Two-electron density-matrix bounds for borylketene (H₂BCHCO), (8e, 8o)

The model geometry is planar Cs, with these bond lengths in Å: C1–O 1.15; C1–C2 1.33; B–C2 1.53; C2–H1 1.08; B–H2 1.20; B–H3 1.20. Angles: O–C1–C2 180°, C1–C2–B 114°, H1–C2–B 126°, H2–B–C2 120°, H3–B–C2 119°. Dihedral: C1–C2–B–H2 0°. H is the Coulomb Hamiltonian of 8 electrons in the 8 natural orbitals of a ¹A′ CASSCF/def2-SVP solution, with 10 inner orbitals (10 a′) kept full. This finite model is defined by its integrals in double precision, and its lower bounds say nothing about the continuum.

Orbitals (Cs labels; main atomic weights; outer means beyond the valence shells):
1 (a′): σ(C2–H1); H1 1s 41%, C2 2p 41%
2 (a″): π(C1–O, C1–C2); C1 2p 43%, C2 2p 32%
3 (a″): mixed π; O 2p 61%, C2 2p 32%
4 (a′): in-plane π(C1–O); O 2p 71%, C1 2p 26%
5 (a″): π*(C1–O, C1–C2); C1 2p 53%, C2 2p 25%
6 (a′): in-plane π*(C1–O); C1 2p 61%, O 2p 26%
7 (a′): σ*(C2–H1); H1 1s 53%, C2 2p 25%
8 (a″): outer

The determinant Φ with occupations |22220000⟩ lies at −176.8639 hartree. E is H's lowest singlet eigenvalue, in millihartree (mEh) from there, and −E will be called the correlation energy. How closely does each positivity condition bound E, and what does it forbid?

Energy bounds are rounded outwards (lower ones down, upper ones up). The gaps and percentages that follow come from the printed numbers, and are rounded down where marked ≥.

⟨H⟩ is linear in the one- and two-electron density matrices (the moments), so its minimum under conditions that every state obeys is a lower bound, here certified in interval arithmetic. The minimizing moments are called the optimum. With annihilators a, occupations n = a†a and their total N, ⟨B†B⟩ ≥ 0 for any linear combination B of monomials aa (D), a†a† (Q) or a†a (G). For aaa (T1) or a†aa (T2), the three-electron terms cancel in ⟨B†B + BB†⟩ ≥ 0. The moments are spin-invariant, and obey the sum rules ⟨X(N − 8)⟩ = ⟨XS_z⟩ = 0 for X = 1 or a†a. So the 8 electrons form 10 singlet and 18 triplet pairs, as do the 8 holes. The 580 distinct moments fill blocks of these sizes.
operators | A′ | A″
D, Q, spin 0 | 20 | 16
D, Q, spin 1 | 12 | 16
G, spin 0 | 32 | 32
G, spin 1 | 32 | 32
T1, spin 1/2 | 84 | 84
T1, spin 3/2 | 28 | 28
T2, spin 1/2 | 256 | 256
T2, spin 3/2 | 112 | 112

H couples Φ by V = 176 mEh to a function with occupations |22200200⟩ that lies Δ = 1161 above it, so those two alone reach about Δ/2 − √(V² + Δ²/4) = −26. Full CI (900 ¹A′ functions) gives a state Ψ with the leading weights |22220000⟩ 0.937, |22200200⟩ 0.014, |22111100⟩ 0.011, |22022000⟩ 0.0090, |02220020⟩ 0.0064, |20222000⟩ 0.0047 and occupations 1.981, 1.978, 1.960, 1.952, 0.052, 0.049, 0.018, 0.010. Ψ proves E ≤ −104.270 and is numerically exact, so a lower bound's gap to that is its own slack. Among cheaper upper bounds, CISD (81 functions) gives −98.5, CISDT (289 functions) gives −100.5 and CISDTQ (611 functions) gives −104.175.

In the ladder, Pauli caps each spin orbital at one electron. An eigenvalue is the least value of a condition's mean square over B with coefficients of norm 1, and the last column has those below −10⁻⁵ of the next two conditions, at each optimum.
conditions | E ≥ | gap | gap over −E | seconds | eigenvalues
D | −5979 | 5874.73 | 5634% | 0.09 | Q −3.0, G −12
D+Pauli | −5100 | 4995.73 | 4791% | 0.1 | Q −1.0, G −6.0
DQ | −770 | 665.73 | 638% | 0.1 | G −3.0, T1 −0.50
DG | −118.29 | 14.02 | 13% | 0.2 | Q −0.025, T1 −0.024
DQG | −113.57 | 9.30 | 8.9% | 0.2 | T1 −0.0067, T2 −0.012
DQG+T1 | −107.85 | 3.58 | 3.4% | 0.5 | T2 −0.0035
DQG+T2 | −104.763 | 0.493 | 0.47% | 3.7 | T1 −0.00004
DQG+T1+T2 | −104.756 | 0.486 | 0.47% | 3.8 | –

D alone lets orbital 1 [σ(C2–H1)] hold 3.83 electrons, and Pauli closes 15% of the D gap.

The D+Pauli optimum violates Q, for example on orbital 1 [σ(C2–H1)]. For B = a†₁↑a†₁↓, B†B = (1−n₁↑)(1−n₁↓) = 1 − n₁↑ − n₁↓ + n₁↑n₁↓ has the mean 0.007 in Ψ, but −0.922 in that optimum. In all, Q closes 87% of the D+Pauli gap. Imposing this inequality alone gives E ≥ −4520, or 13% of the gain from Q.

The DQ optimum violates G, for example on orbitals 1 [σ(C2–H1)] and 6 [in-plane π*(C1–O)]. For B = a†₁↑a₆↑, B†B = (1−n₁↑)n₆↑ = n₆↑ − n₁↑n₆↑ has the mean 0.001 in Ψ, but −0.922 in that optimum. In all, G closes 99% of the DQ gap. Imposing this inequality alone gains next to nothing. All of G on these 2 orbitals gains next to nothing.

The DG optimum violates Q, for example on orbitals 2 [π(C1–O, C1–C2)], 3 [mixed π] and 5 [π*(C1–O, C1–C2)]. Take B₁ = a†₅↑a†₅↓, B₂ = a†₃↑a†₃↓ and B₃ = a†₂↑a†₂↓.
rounded mean of | Ψ | DG
B₁†B₁ = (1−n₅↑)(1−n₅↓) = 1 − n₅↑ − n₅↓ + n₅↑n₅↓ | 0.963 | 0.963
B₂†B₂ = (1−n₃↑)(1−n₃↓) = 1 − n₃↑ − n₃↓ + n₃↑n₃↓ | 0.011 | 0.014
B₃†B₃ = (1−n₂↑)(1−n₂↓) = 1 − n₂↑ − n₂↓ + n₂↑n₂↓ | 0.006 | 0.011
B₁†B₂ = a₅↓a₅↑a†₃↑a†₃↓ = a†₃↑a†₃↓a₅↓a₅↑ | −0.095 | −0.111
B₁†B₃ = a₅↓a₅↑a†₂↑a†₂↓ = a†₂↑a†₂↓a₅↓a₅↑ | −0.068 | −0.097
B₂†B₃ = a₃↓a₃↑a†₂↑a†₂↓ = a†₂↑a†₂↓a₃↓a₃↑ | 0.007 | 0.000
For B = B₁ + 4B₂ + 4B₃, the last column gives ⟨B†B⟩ = 0.963 + 16×0.014 + 16×0.011 − 8×0.111 − 8×0.097 + 32×0.000 = −0.301, against 0.155 in Ψ. In all, Q closes 34% of the DG gap. Imposing this 3×3 block alone gives E ≥ −118.02, or 5.7% of the gain from Q. All of Q on these 3 orbitals gives E ≥ −117.87, or 8.9% of that gain.

The DQG optimum violates T1, for example on orbitals 4 [in-plane π(C1–O)], 6 [in-plane π*(C1–O)] and 7 [σ*(C2–H1)]. Take B₁ = a₇↑a₆↓a₆↑ and B₂ = a₇↑a₄↓a₄↑ (braces are anticommutators).
rounded mean of | Ψ | DQG
{B₁†, B₁} = n₆↑n₆↓n₇↑ + (1−n₆↑)(1−n₆↓)(1−n₇↑) = 1 − n₆↑ − n₆↓ − n₇↑ + n₆↑n₆↓ + n₆↑n₇↑ + n₆↓n₇↑ | 0.9583 | 0.9701
{B₂†, B₂} = n₄↑n₄↓n₇↑ + (1−n₄↑)(1−n₄↓)(1−n₇↑) | 0.0232 | 0.0146
{B₁†, B₂} = [n₇↑ + (1−n₇↑)]a†₆↑a†₆↓a₄↓a₄↑ = a†₆↑a†₆↓a₄↓a₄↑ | −0.1185 | −0.1270
In the last column the cross term's size exceeds the Cauchy–Schwarz limit √(0.9701×0.0146) = 0.1190. For B = B₁ + 7B₂, ⟨B†B + BB†⟩ = 0.9701 + 49×0.0146 − 14×0.1270 = −0.0925, against 0.4361 in Ψ. In all, T1 closes 62% of the DQG gap. Imposing this 2×2 block alone gains next to nothing. All of T1 on these 3 orbitals gains next to nothing.

The DQG optimum violates T2, for example on orbitals 4 [in-plane π(C1–O)], 6 [in-plane π*(C1–O)] and 7 [σ*(C2–H1)]. Take B₁ = a†₄↓a₇↓a₆↑ and B₂ = a†₆↓a₇↓a₄↑.
rounded mean of | Ψ | DQG
{B₁†, B₁} = (1−n₄↓)n₆↑n₇↓ + n₄↓(1−n₆↑)(1−n₇↓) = n₄↓ − n₄↓n₆↑ − n₄↓n₇↓ + n₆↑n₇↓ | 0.9589 | 0.9686
{B₂†, B₂} = n₄↑(1−n₆↓)n₇↓ + (1−n₄↑)n₆↓(1−n₇↓) | 0.0236 | 0.0148
{B₁†, B₂} = −[n₇↓ + (1−n₇↓)]a†₆↑a†₆↓a₄↓a₄↑ = −a†₆↑a†₆↓a₄↓a₄↑ | 0.1185 | 0.1270
In the last column the cross term's size exceeds the Cauchy–Schwarz limit √(0.9686×0.0148) = 0.1197. For B = B₁ − 7B₂, ⟨B†B + BB†⟩ = 0.9686 + 49×0.0148 − 14×0.1270 = −0.0842, against 0.4563 in Ψ. In all, T2 closes 95% of the DQG gap. Imposing this 2×2 block alone gains next to nothing. All of T2 on these 3 orbitals gives E ≥ −113.46, or 1.2% of the gain from T2.

The DQG+T1 optimum violates T2, for example on orbitals 1 [σ(C2–H1)], 2 [π(C1–O, C1–C2)], 3 [mixed π], 4 [in-plane π(C1–O)] and 6 [in-plane π*(C1–O)]. Take B₁ = a†₃↓a₄↑a₂↑, B₂ = a†₂↓a₄↑a₃↑, B₃ = a†₁↓a₄↑a₁↑ and B₄ = a†₆↓a₆↑a₄↑.
rounded mean of | Ψ | DQG+T1
{B₁†, B₁} = n₂↑(1−n₃↓)n₄↑ + (1−n₂↑)n₃↓(1−n₄↑) = n₃↓ − n₂↑n₃↓ + n₂↑n₄↑ − n₃↓n₄↑ | 0.014311 | 0.015215
{B₂†, B₂} = (1−n₂↓)n₃↑n₄↑ + n₂↓(1−n₃↑)(1−n₄↑) | 0.009808 | 0.009910
{B₃†, B₃} = n₁↑(1−n₁↓)n₄↑ + (1−n₁↑)n₁↓(1−n₄↑) | 0.002098 | 0.002581
{B₄†, B₄} = n₄↑n₆↑(1−n₆↓) + (1−n₄↑)(1−n₆↑)n₆↓ | 0.000985 | 0.001104
{B₁†, B₂} = −[n₄↑ + (1−n₄↑)]a†₂↑a†₂↓a₃↓a₃↑ = −a†₂↑a†₂↓a₃↓a₃↑ | −0.007047 | −0.007467
{B₁†, B₃} = [n₄↑ + (1−n₄↑)]a†₁↓a†₂↑a₃↓a₁↑ = a†₁↓a†₂↑a₃↓a₁↑ | 0.000512 | 0.000519
{B₁†, B₄} = −[n₄↑ + (1−n₄↑)]a†₂↑a†₆↓a₆↑a₃↓ = −a†₂↑a†₆↓a₆↑a₃↓ | −0.000879 | −0.001311
{B₂†, B₃} = [n₄↑ + (1−n₄↑)]a†₁↓a†₃↑a₂↓a₁↑ = a†₁↓a†₃↑a₂↓a₁↑ | 0.000512 | 0.000519
{B₂†, B₄} = −[n₄↑ + (1−n₄↑)]a†₃↑a†₆↓a₆↑a₂↓ = −a†₃↑a†₆↓a₆↑a₂↓ | −0.000879 | −0.001311
{B₃†, B₄} = −[n₄↑ + (1−n₄↑)]a†₁↑a†₆↓a₆↑a₁↓ = −a†₁↑a†₆↓a₆↑a₁↓ | 0.000363 | 0.000722
For B = 3B₁ + 4B₂ − 4B₃ + 10B₄, the last column gives ⟨B†B + BB†⟩ = 9×0.015215 + 16×0.009910 + 16×0.002581 + 100×0.001104 − 24×0.007467 − 24×0.000519 − 60×0.001311 − 32×0.000519 − 80×0.001311 − 80×0.000722 = −0.002381, against 0.067895 in Ψ. In all, T2 closes 86% of the DQG+T1 gap. Imposing this 4×4 block alone gains next to nothing. All of T2 on these 5 orbitals gains next to nothing.

The optima's moments, here and above, are uncertified. In this selection, n with no arrow counts both spins, and S is an orbital's spin.
rounded mean of | Ψ | DQG+T1+T2 | DQG+T1 | DQG | DQ
n₁ | 1.981 | 1.981 | 1.980 | 1.978 | 1.000
n₂ | 1.978 | 1.978 | 1.976 | 1.972 | 1.000
n₃ | 1.960 | 1.959 | 1.957 | 1.955 | 1.000
n₄ | 1.952 | 1.952 | 1.949 | 1.948 | 1.000
n₅ | 0.052 | 0.053 | 0.056 | 0.060 | 1.000
n₆ | 0.049 | 0.049 | 0.053 | 0.054 | 1.000
n₇ | 0.018 | 0.018 | 0.019 | 0.021 | 1.000
n₈ | 0.010 | 0.010 | 0.011 | 0.012 | 1.000
a†₆↑a†₆↓a₄↓a₄↑ | −0.119 | −0.119 | −0.123 | −0.127 | 0.000
a†₅↑a†₅↓a₃↓a₃↑ | −0.095 | −0.095 | −0.098 | −0.100 | 0.000
a†₇↑a†₇↓a₁↓a₁↑ | −0.082 | −0.082 | −0.083 | −0.086 | 0.000
S₄·S₆ | −0.012 | −0.012 | −0.013 | −0.012 | 0.009
S₃·S₅ | −0.009 | −0.009 | −0.009 | −0.011 | 0.891

So −104.756 ≤ E ≤ −104.270. CISD provably holds at least 98.5/113.57 ≥ 86.7% of the correlation energy by DQG, and 98.5/104.756 ≥ 94.0% by DQG+T1+T2.